Ground-state bootstrap of a chain of quartic oscillators

On the whole of ℝ³, with ħ = 1, H = ½(p_x² + p_y² + p_z²) + V and
  V = 0.25(x⁴ + y⁴ + z⁴) + 0.5yz + (x − y)² + 0.1x².
Bound the ground energy E₀ on both sides.

Bounds, including derived ones, are rounded outwards (lower ones down, upper ones up). Widths, growth factors and percentages come from the printed numbers, and keep two significant digits.

Expanded, V = 0.25x⁴ + 0.25y⁴ + 0.25z⁴ + 1.1x² − 2xy + y² + 0.5yz. The ground state is invariant under (x, y, z) → (−x, −y, −z). The partial derivatives of V are
  V_x = x³ + 2.2x − 2y
  V_y = y³ − 2x + 2y + 0.5z
  V_z = z³ + 0.5y
Stationarity, ⟨[H, O]⟩ = 0, gives
  O = xp_x: ⟨p_x²⟩ = ⟨x⁴⟩ + 2.2⟨x²⟩ − 2⟨xy⟩
  O = yp_y: ⟨p_y²⟩ = ⟨y⁴⟩ − 2⟨xy⟩ + 2⟨y²⟩ + 0.5⟨yz⟩
  O = zp_z: ⟨p_z²⟩ = ⟨z⁴⟩ + 0.5⟨yz⟩
  O = xp_y − yp_x: −⟨x³y⟩ + ⟨xy³⟩ − 2⟨x²⟩ − 0.2⟨xy⟩ + 0.5⟨xz⟩ + 2⟨y²⟩ = 0
  O = xp_z − zp_x: −⟨x³z⟩ + ⟨xz³⟩ + 0.5⟨xy⟩ − 2.2⟨xz⟩ + 2⟨yz⟩ = 0
So E₀ = ⟨ε⟩, with ε = 0.75x⁴ + 0.75y⁴ + 0.75z⁴ + 2.2x² − 4xy + 2y² + yz.

Every state has ⟨O†O⟩ ≥ 0, and the ground state also has ⟨O†[H, O]⟩ ≥ 0, as O cannot lower its energy. For O = ∂_x + W, with a polynomial W, these are ⟨P⟩ ≥ 0 and ⟨N⟩ ≥ 0, where
  P = xV_x + W² − W_x, N = ½V_xx − 2WV_x + 0.5|∇W|², and likewise in the other variables.

From below:
  O = ∂_x + 1.4x − 0.7y + 0.1z: P₁ = x⁴ + 4.16x² − 3.96xy + 0.28xz + 0.49y² − 0.14yz + 0.01z² − 1.4
  O = ∂_y − 0.7x + 1.4y + 0.2z: P₂ = y⁴ + 0.49x² − 3.96xy − 0.28xz + 3.96y² + 1.06yz + 0.04z² − 1.4
  O = ∂_z + 0.1x + 0.2y + 0.8z: P₃ = z⁴ + 0.01x² + 0.04xy + 0.16xz + 0.04y² + 0.82yz + 0.64z² − 0.8
  ε − 0.5P₁ − 0.5P₂ − 0.5P₃ = 0.25x⁴ + 0.25y⁴ + 0.25z⁴ − 0.13x² − 0.06xy − 0.08xz − 0.245y² + 0.13yz − 0.345z² + 1.8
This equals 1.5 + vᵀGv, where the positive pivots of G's Gaussian elimination show that it is a sum of squares:
  v = (z², yz, y², xz, xy, x², 1), G = [0.25, 0, −0.04, 0, 0.02, −0.03, −0.1725; 0, 0.08, 0, −0.02, −0.03, −0.05, 0.065; −0.04, 0, 0.25, 0.03, 0, −0.04, −0.1225; 0, −0.02, 0.03, 0.06, 0.05, 0, −0.04; 0.02, −0.03, 0, 0.05, 0.08, 0, −0.03; −0.03, −0.05, −0.04, 0, 0, 0.25, −0.065; −0.1725, 0.065, −0.1225, −0.04, −0.03, −0.065, 0.3], pivots ≈ 0.25, 0.080, 0.24, 0.051, 0.033, 0.20, 0.0053
Hence E₀ ≥ 1.5.

From above:
  O = ∂_x + 2.1x: N₄ = −4.2x⁴ − 7.74x² + 8.4xy + 3.305
  O = ∂_y + 2.1y: N₅ = −4.2y⁴ + 8.4xy − 6.9y² − 2.1yz + 3.205
  O = ∂_z + 1.7z: N₆ = −3.4z⁴ − 1.7yz + 1.5z² + 1.445
  −ε − 0.24N₄ − 0.24N₅ − 0.29N₆ = 0.258x⁴ + 0.258y⁴ + 0.236z⁴ − 0.3424x² − 0.032xy − 0.344y² − 0.003yz − 0.435z² − 1.98145
This equals −2.45 + vᵀGv:
  v = (z², yz, y², xy, x², 1), G = [0.236, 0, −0.002, 0, 0, −0.2175; 0, 0.004, 0, 0, 0, −0.0015; −0.002, 0, 0.258, 0, −0.012, −0.172; 0, 0, 0, 0.024, 0, −0.016; 0, 0, −0.012, 0, 0.258, −0.1712; −0.2175, −0.0015, −0.172, −0.016, −0.1712, 0.46855], pivots ≈ 0.24, 0.0040, 0.26, 0.024, 0.26, 0.015
Hence E₀ ≤ 2.45.

Give weight 1 to x, y and z and weight 2 to each momentum. Both conditions, for all O up to a total weight, and stationarity, for products of two such O, form a semidefinite program in the moments. Its least and greatest ⟨H⟩ bound E₀, and its duals are checked exactly. The width between the bounds is relative to the zero-point energy, E₀ − min V ≈ 1.95.

constraints | free moments | lower | upper | width | seconds
⟨V⟩ with position moments only | 21 | −0.0712 | none | — | 0.03
weight 2, without ⟨O†[H, O]⟩ ≥ 0 | 18 | 1.58 | none | — | 0.03
weight 2 (13 operators) | 18 | 1.58 | 2.35 | 0.39 | 0.05
weight 3 (32 operators) | 52 | 1.8815 | 1.913 | 0.016 | 0.3
weight 4 (71 operators) | 109 | 1.883848 | 1.88422 | 1.9×10⁻⁴ | 3
weight 5 (140 operators) | 225 | 1.88386042 | 1.88386112 | 3.6×10⁻⁷ | 44

Trial states give E₀ ≤ 2.02 (Hartree product) and E₀ ≤ 1.88386045 (24 oscillator states a variable). The bootstrap's upper bound passes the first at weight 3.

With constraints left out at weight 4, each bound's distance from the opposite end of the best interval, [1.88386042, 1.88386045], grows by the factor in brackets:

restriction | lower | upper
momenta appear in no product | 1.8778 (×490) | 2.20 (×880)
no O above weight 2 mixes variables | 1.88351 (×28) | 1.8865 (×7.3)
no O above weight 2 mixes three variables | 1.883847 (×1.1) | 1.88423 (×1.0)
⟨O†O⟩ only to weight 3 | 1.8821 (×140) | 1.8927 (×25)
no O of weight 4 acts on y | 1.88334 (×42) | 1.8909 (×20)

The same constraints bound other means. The further columns are uncertified.

mean of | certified at weight 4 | a loose optimum at weight 2, without ⟨O†[H, O]⟩ ≥ 0 | Hartree product state
x² | [0.35060, 0.35077] | 0.47 | 0.29
y² | [0.37076, 0.37104] | 0.52 | 0.30
z² | [0.4709, 0.4725] | 0.70 | 0.46
xy | [0.13797, 0.13818] | 0.26 | 0 within 10⁻⁴
yz | [−0.07208, −0.07151] | −0.19 | 0 within 10⁻⁴
xz | [−0.03886, −0.03846] | −0.13 | 0 within 10⁻⁴
x⁴ | [0.34578, 0.34602] | 0.22 | 0.24
p_x² | [0.84122, 0.84129] | 0.74 | 0.87

The covariance of x and y is in [0.13797, 0.13818], so they are correlated. A Gaussian with variances 0.29, 0.29 and 0.44 gives E₀ ≤ 2.027, above the best upper bound by 7.3% of the zero-point energy. The harmonic approximation min V + ½Σω, with min V ≈ −0.071 and ω ≈ 0.78, 1.18, 2.20, gives 2.009, which is provably too high.